Casimir bounds for spins 5/2 on a triakis tetrahedron

All 8 sites have spin s = 5/2. H = Σ J Sᵢ·Sⱼ over 18 bonds:
J = 1 on the path 1–2–…–8, 1–4, 1–7, 2–4, 2–6, 2–7, 2–8, 3–6, 4–6, 4–7, 5–7, 6–8
Bound E₀, the lowest of its 1,679,616 energies, by splitting H into solvable pieces.

Bounds are rounded outwards (lower ones down, upper ones up). Gaps, the slack and its shares come from the printed numbers.

If H is a sum of pieces, E₀ is at least the sum of their lowest eigenvalues. S(A) sums the spins on the sites A, so S(A)² = Σ s(s+1) + 2Σ Sᵢ·Sⱼ. Two such spins of sizes a and b, coupled to c (written a ⊗ b → c), have S(A)·S(B) = [c(c+1) − a(a+1) − b(b+1)]/2. Images are under the 24 symmetries generated by (3 8)(4 7), (2 4)(5 8) and (1 3)(6 7).

Minimizing each bond, E₀ ≥ −18×(5/2)×(5/2 + 1) = −157.5. That would need S₂·S(1,3,4,6,7,8) = −6×8.75 = −52.5, below its minimum −40.

A star is a site with some of its neighbours. A linear program shares the couplings among stars:
  0.5 S₂·S(1,3,4,6,7,8) ≥ −0.5×(5/2)×(15 + 1) = −20; likewise S₄·S(1,2,3,5,6,7), S₆·S(2,3,4,5,7,8) and S₇·S(1,2,4,5,6,8)
  0.5 S₁·S(2,4,7) ≥ −0.5×(5/2)×(15/2 + 1) = −10.625; likewise S₃·S(2,4,6), S₅·S(4,6,7) and S₈·S(2,6,7)
Pairs in several pieces get their full J: 2×0.5 = 1 on 1–2, 2–4 (and pairs equivalent by symmetry). So E₀ ≥ −4×20 − 4×10.625 = −122.5. No weights do better: ⟨Sᵢ·Sⱼ⟩ = −85/12 on 1–2, 1–4, 1–7, 2–3, 2–8, 3–4, 3–6, 4–5, 5–6, 5–7, 6–8, 7–8; −6.25 on 2–4, 2–6, 2–7, 4–6, 4–7, 6–7 obeys all such inequalities at this energy. But it makes S(1,2,4,7)² = 35 + 2×(−3×85/12 − 3×6.25) = −45, below its minimum 0.

Adding triangles and tetrahedra:
  0.25 S(1,2,4)² ≥ 0.25×(1/2)×(3/2) = 0.1875 [12 images]
Pairs in several pieces get their full J: 2×0.5 = 1 on 1–2, 2–4 (and pairs equivalent by symmetry). Subtract the squares' s(s+1) terms, 9×8.75 = 78.75. So E₀ ≥ 12×0.1875 − 78.75 = −76.5. Bicliques such as S(2,4)·S(1,3,6,7) gain nothing.

S(A)², S(B)² and S(A)·S(B) commute, so mixed pieces are solvable too, bonded or not:
  S₁·S(2,4,7) + 0.25 S(2,4,7)² is least at 5/2 ⊗ 9/2 → 2: (−13.75) + 0.25×24.75 = −7.5625 [4 images]
Pairs in several pieces get their full J: 2×0.5 = 1 on 2–4 (and pairs equivalent by symmetry). Subtract the squares' s(s+1) terms, 3×8.75 = 26.25. So E₀ ≥ −4×7.5625 − 26.25 = −56.5.

Any state's mean energy bounds E₀ from above. A collinear state with 2, 4, 6 down frustrates 1–7, 2–4, 2–6, 4–6, 5–7, 7–8 and gives −12×6.25 + 6×6.25 = −37.5. In a coupled state Sᵢ acts as gᵢS(A) (projection theorem), with g = 1 at first. Joining A to B adds the energy K times the product S(A)·S(B), where K = Σ J gᵢgⱼ over the bonds between them:
  Align S(1,3,5) to 15/2: g = 1/3.
  Align S(2,6,7) to 15/2: g = 1/3, inner bonds 3×1×6.25 = 18.75.
  S(2,6,7) with S₈, 15/2 ⊗ 5/2 → 5: product (30 − 63.75 − 8.75)/2 = −21.25, K = 3×1×(1/3) = 1, energy −21.25; g scales by (63.75 − 21.25)/30 = 17/12 and −5/12.
  S(2,6,7,8) with S₄, 5 ⊗ 5/2 → 11/2: product (35.75 − 30 − 8.75)/2 = −1.5, K = 3×1×(17/36) = 17/12, energy −2.125; g scales by (30 − 1.5)/35.75 = 114/143 and 29/143.
  S(1,3,5) with S(2,4,6,7,8), 15/2 ⊗ 11/2 → 2: product (6 − 63.75 − 35.75)/2 = −46.75, K = 6×1×(1/3)×(323/858) + 3×1×(29/143)×(1/3) = 410/429, energy −3485/78.
So E₀ ≤ 18.75 − 21.25 − 2.125 − 3485/78 < −49.304, with S = 2.

method | certified E₀ | relative gap to −52.762
18 bonds | ≥ −157.500 | 199%
+ 244 stars | ≥ −122.500 | 132%
+ 21 triangles and tetrahedra | ≥ −76.500 | 45%
+ 67 bicliques | ≥ −76.500 | 45%
4 pieces as above | ≥ −56.500 | 7.1%
best mixed pieces found (<0.1 s) | ≥ −56.212 | 6.5%
SDP, ⟨O†O⟩ ≥ 0 for O linear in the spins (4 moments, <0.1 s) | ≥ −61.251 | 16%
SDP, O quadratic (36 moments, <0.1 s) | ≥ −53.790 | 1.9%
collinear | ≤ −37.500 | 29%
coupled | ≤ −49.304 | 6.6%
matrix-product state (80 multiplets kept, S = 2, 3 s) | ≤ −52.762 | 0

Uncertified ⟨Sᵢ·Sⱼ⟩, averaged over images, in the matrix-product state (coupled state in brackets): −5.28 (−5.49) on 1–2, 1.77 (2.77) on 2–4. The last split's slack, −52.762 + 56.5 = 3.738, divides among its pieces by how far their means in that state (from unrounded correlations) exceed their minima:
piece | mean | minimum | share with images
S₁·S(2,4,7) + 0.25 S(2,4,7)² | −6.63 | −7.5625 | 100%